Bounds on the magnetization curve of the spin-1 Heisenberg antiferromagnet on a bond-depleted triangular lattice, J = (1, 1, 1)

Spins 1 sit on an infinite triangular lattice with 1/3 of its bonds removed. Its 2D cell has four sites (A1, A2, B1, B2), and B1(1,0) is B1 shifted by (1,0) cells. Each cell's eight bonds form three symmetry classes:
class 1, J₁ = 1: A1–B2, A2–B1 (making dimers)
class 2, J₂ = 1: A1–B1, A1–B1(1,0), A2–B2, A2–B2(−1,0) (making chains)
class 3, J₃ = 1: A1–A2(0,−1), A1–A2(1,−1) (making chains)
H = Σ J Sᵢ·Sⱼ − h Σ Sᶻᵢ counts each bond once, with ħ = 1. Bound the ground-state energy per site e at every h ≥ 0, and the field h* at which all spins become polarized.

Decimal bounds and ranges are rounded outwards (lower ends down, upper ends up). Gaps come from the rounded bounds.

Let c₁, c₂, c₃ be the mean of ⟨S·S⟩ over each class, and m that of ⟨Sᶻ⟩, which by site letter is m = (1/2)m(A) + (1/2)m(B). Then e = (1/2)c₁ + c₂ + (1/2)c₃ − hm. A piece with total spin T has Tᶻ ≤ T, so any rising line under its levels, plotted against T, is an operator inequality in Tᶻ. Averaged over the piece's symmetry copies, it holds for these means in any state. S₁, S₂, … are a piece's spins as listed, and a sum of spins shares its letter with its quantum number.

The bond A1–B2 has levels −2, −1, 1 at T = 0, 1, 2, so c₁ ≥ max[−2, m(A) + m(B) − 2, 2m(A) + 2m(B) − 3].
The bond A1–B1 likewise gives c₂ ≥ max[−2, m(A) + m(B) − 2, 2m(A) + 2m(B) − 3].
The bond A1–A2(0,−1) likewise gives c₃ ≥ max[−2, 2m(A) − 2, 4m(A) − 3].
(a) On the two-arm star {A1, B1, B1(1,0)}, K = S₂+S₃ and T = S₁+K give S₁·K = (1/2)T(T+1) − (1/2)K(K+1) − 1. Its lowest level for each T is −2, −3, −1, 2 at T = 0, 1, 2, 3, and Tᶻ averages to m(A) + 2m(B). So
  2c₂ ≥ max[−3, 2m(A) + 4m(B) − 5, 3m(A) + 6m(B) − 7].
(b) On the four-arm star {A1, B1, B2, A2(0,−1), B1(1,0)}, K = S₂+S₃+S₄+S₅ and T = S₁+K give S₁·K = (1/2)T(T+1) − (1/2)K(K+1) − 1. Its lowest level for each T is −2, −3, −4, −5, −1, 4 at T = 0, 1, 2, 3, 4, 5, and Tᶻ averages to 2m(A) + 3m(B). So
  c₁ + 2c₂ + c₃ ≥ max[−5, 8m(A) + 12m(B) − 17, 10m(A) + 15m(B) − 21].
(c) On the square {A1, A1(1,0), B1(1,0), A2(1,−1)} (opposite corners first), K = S₁+S₂, L = S₃+S₄ and T = K+L give K·L = (1/2)T(T+1) − (1/2)L(L+1) − (1/2)K(K+1). Its lowest level for each T is −6, −5, −3, 0, 4 at T = 0, 1, 2, 3, 4, and Tᶻ averages to 3m(A) + m(B). So
  2c₂ + 2c₃ ≥ max[−6, 3m(A) + m(B) − 6, 6m(A) + 2m(B) − 7, 9m(A) + 3m(B) − 9, 12m(A) + 4m(B) − 12].
(d) The two-arm star {A1, B1, B2} has the levels of (a), and Tᶻ averages to m(A) + 2m(B). So
  c₁ + c₂ ≥ max[−3, 2m(A) + 4m(B) − 5, 3m(A) + 6m(B) − 7].

Minimizing e under these, with c₁ ≤ 1, c₂ ≤ 1, c₃ ≤ 1, |m(A)| ≤ 1 and |m(B)| ≤ 1, gives a broken line:
h | optimal c₁, c₂, c₃ | optimal m(A), m(B) | e ≥
0 to 5 | −5/4, −5/4, −5/4 | 3/20, 11/20 | −5/2 − (7/20)h
5 to 15/2 | −1/2, −1/2, −1 | 2/5, 4/5 | −5/4 − (3/5)h
15/2 to 26/3 | 1/7, 1/7, −1/7 | 5/7, 6/7 | 1/7 − (11/14)h
above 26/3 | 1, 1, 1 | 1, 1 | 2 − h
As e is concave in h, and its slope is at least −1, only the corners need proof, each by a positive combination of the inequalities:
  h = 0: e = (1/2)(c₁ + 2c₂ + c₃) ≥ −5/2
  h = 5: e = (1/2)(c₂ + c₃ − 3m(A) − m(B)) + (1/2)(c₁ + c₂ − 2m(A) − 4m(B)) ≥ −7/4 − 5/2 = −17/4
  h = 15/2: e = (1/4)(2c₂ + 2c₃ − 9m(A) − 3m(B)) + (1/2)(c₁ + c₂ − 3m(A) − 6m(B)) ≥ −9/4 − 7/2 = −23/4
  h = 26/3: e = (1/6)(c₁ − 2m(A) − 2m(B)) + (1/2)(c₃ − 4m(A)) + (1/3)(2c₂ − 3m(A) − 6m(B)) + (1/3)(c₁ + c₂ − 3m(A) − 6m(B)) ≥ −1/2 − 3/2 − 7/3 − 7/3 = −20/3

Trial states give upper bounds. In the cone state the spins have azimuth 0° at A1, 0° at A2, 180° at B1, 180° at B2, advancing by 0° and 180° per cell along the axes, and one polar angle θ. So e ≤ −2 sin²θ + 2 cos²θ − h cos θ, which is least at cos θ = (1/8)h, up to 1.
State 1 has all spins up: c₁ = 1, c₂ = 1, c₃ = 1 and m = 1, so e ≤ 2 − h.

The pieces are added one at a time below. Gaps are relative to 2.000, the size of the trial energy at h = 0. The last column is what the inequalities allow once e is at most the trial energy, before that is rounded.
h | e ≥ from bonds | with (a) | with (b) | with (c) | with (d) | e ≤ | gap | m over its saturated value
0 | −4.000 | −3.500 | −2.500 | −2.500 | −2.500 | −2.000 (cone) | 25% | ≤ 0.45
2 | −4.000 | −3.750 | −3.300 | −3.215 | −3.200 | −2.250 (cone) | 48% | ≤ 0.64
4 | −4.500 | −4.250 | −4.100 | −4.000 | −3.900 | −3.000 (cone) | 45% | 0.12 to 0.79
6 | −5.500 | −5.000 | −5.000 | −5.000 | −4.850 | −4.250 (cone) | 30% | 0.29 to 0.91
8 | −6.500 | −6.250 | −6.250 | −6.250 | −6.143 | −6.000 (state 1) | 7.2% | 0.58 to 1.00

Above h = 26/3 the lower bound equals the polarized state's energy, so h* ≤ 26/3. The cone is lower than that state up to h = 8. Small tilts εu, with u = 2, 2, −1, −1 on A1, A2, B1, B2 and reversed with each step along the second axis, do better. As Σ(uᵢ − uⱼ)² is 18, 36 and 32 by class, they change a cell's energy by ε²/2 times hΣSᵢuᵢ² − ΣJSᵢSⱼ(uᵢ − uⱼ)² = 10h − 86, which is negative for h < 43/5. So 8.600 ≤ h* ≤ 8.667.